Moment hierarchy for the spin-1/2 XY model on the dice lattice

Spins 1/2 with Pauli matrices X, Y, Z sit on the infinite dice lattice (the dual of the tiling 3.6.3.6). Its 2D cell has three sites (A, B1, B2), and B1(1,0) is B1 shifted by (1,0) cells. Each cell's six bonds are equivalent, with J = 1: A–B1, A–B1(1,0), A–B1(0,1), A–B2, A–B2(−1,0), A–B2(0,−1).
H = Σ J (XᵢXⱼ + YᵢYⱼ) counts each bond once. Bound the ground-state energy per site, e.

Bounds and proved ranges are rounded outwards (lower ends down, upper ends up). Gaps and percentages come from the printed numbers.

Let t be the mean of ⟨XX + YY⟩ over the bonds. Then e = 2t. Averaged over spin rotations about z, a bond has ⟨XX⟩ = ⟨YY⟩ = t/2. Squares give a first bound. Products are symmetrized, so that anticommuting strings cancel, and a string outside H is bounded by ±1.
Call A site 0 and B1, B2, B1(1,0), B1(0,1), B2(−1,0), B2(0,−1) sites 1 to 6, with T₁ = X₀X₁+X₀X₂+X₀X₃+X₀X₄+X₀X₅+X₀X₆+Y₀Y₁+Y₀Y₂+Y₀Y₃+Y₀Y₄+Y₀Y₅+Y₀Y₆. For V = 9.2 + T₁,
  0 ≤ V² = 84.64 + 18.4 T₁ + T₁².
On average T₁ = 6t and T₁² ≤ 84, so 110.4 t ≥ −168.64.
Multiplying by 0.01812 gives e ≥ −3.05576 + R, with the remainder R = −0.00045 t (rounded away from zero). Since t ≤ 2, R ≥ −0.0009. So e ≥ −3.0567.

Any state bounds e from above. These repeat a unit along the given cell vectors, perhaps with commuting or disjoint gates on top, so that interval arithmetic can evaluate them on the infinite lattice.
optimized unit | repeated by | e ≤
three unentangled spins | (1,0) (0,1) | −2 + 10⁻⁶
three spins with 6 commuting gates exp(−iθSᶻSᶻ), one a bond, in local axes | (1,0) (0,1) | −2.1406
one 15-site cluster | (2,−3) (1,1) | −2.1078
one 12-site cluster joined by three 4-site gates | (2,0) (0,2) | −2.1519

The matrix ⟨P†Q⟩ over any list of operators is positive semidefinite in every state. A ground state averaged over symmetries keeps its energy, so entries can be equated under translations and 12 point operations, and many vanish or coincide by spin symmetries and time reversal. Optimizing over the remaining entries, or moments, is a semidefinite program, whose dual certificate is verified in interval arithmetic. Lists are centred on A and B1, with 1 included, and reach is the sum of an operator's sites' distances from the centre, in bonds. For example, with A, B1, B2, B1(1,0) as sites 0 to 3, the matrix's real part includes
P \ Q | X₀ | X₁ | X₂ | iZ₀Y₂ | iZ₀Y₃
X₀ | 1 | (1/2)t | (1/2)t | (1/2)t | (1/2)t
X₁ | (1/2)t | 1 | ⟨X₁X₂⟩ | 0 | 0
X₂ | (1/2)t | ⟨X₁X₂⟩ | 1 | −⟨Z₀Z₂⟩ | 0
iZ₀Y₂ | (1/2)t | 0 | −⟨Z₀Z₂⟩ | 1 | ⟨Y₂Y₃⟩
iZ₀Y₃ | (1/2)t | 0 | 0 | ⟨Y₂Y₃⟩ | 1

rung | operators added (how many at each centre) | moments | e ≥ | relative gap to −2.1519 | seconds
1 | X, Y, Z to reach 1 (21+12); H's own bond strings to reach 1 (12+6) | 10 | −2.8285 | 31% | <0.1
2 | X, Y, Z to reach 4 (129+147); H's own bond strings to reach 5 (84+78) | 162 | −2.8285 | 31% | 0.2
3 | other Pauli strings on bonds to reach 3 (126+126) | 305 | −2.2426 | 4.2% | 0.5
4 | products of spins two steps apart to reach 2 (189+135) | 832 | −2.2020 | 2.3% | 1
5 | three-spin products to reach 2 (405+81) | 1248 | −2.1967 | 2.1% | 4
6 | X, Y, Z to reach 6 (273+300); H's own bond strings to reach 7 (144+144); other Pauli strings on bonds to reach 7 (504+504); three-spin products to reach 4 (891+567) | 5224 | −2.1811 | 1.4% | 74
Three-spin products live on connected triples.

Starting from rung 5's −2.1967, each group of operators is either dropped or extended by one shell, and the extensions' gains were used to choose rung 6:
operators | e ≥ if dropped | next reach (how many) | moments | e ≥ if extended
X, Y, Z | −2.2199 | 5 (219+192) | 1790 | −2.1946
H's own bond strings | −2.1973 | 7 (144+144) | 1501 | −2.1962
other Pauli strings on bonds | −2.2011 | 5 (294+273) | 1757 | −2.1926
products of spins two steps apart | −2.2076 | 4 (621+540) | 2920 | −2.1909
three-spin products | −2.2020 | 3 (729+486) | 1619 | −2.1933
Dropping X, Y, Z costs most, 0.0232 or 52% of that rung's gap. Of the extensions that were run, that of products of spins two steps apart gains most, 0.0058 or 13% of that rung's gap. Adding other Pauli strings on bonds gained 0.5859 at first, but only 0.0044 of that is lost by dropping them now.

Rung 6 raises the −3.0567 worked out above to −2.1811, with a separate certificate that isn't printed. So −2.1811 ≤ e ≤ −2.1519, which is 0.1519 to 0.1811 below the unentangled state's −2. Quantum Monte Carlo on 972 sites at temperature 1/10 gives an uncertified −2.1672 ± 0.0006, 48% of the way from the lower bound to the upper. Minimizing and maximizing a mean under rung 5 and e ≤ −2.1519 bounds it too.
symmetry-averaged mean | rung 6, uncertified | proved range
XX on A–A(1,0) (2 steps) | 0.453 | 0.370 to 0.512
XX on A–B1(1,1) (3 steps) | −0.454 | −0.525 to −0.359
XX on A–B1(−1,0) (3 steps) | −0.446 | −0.516 to −0.345
XX on A–A(1,1) (4 steps) | 0.423 | 0.260 to 0.555
XX on A–A(2,0) (4 steps) | 0.420 | 0.234 to 0.569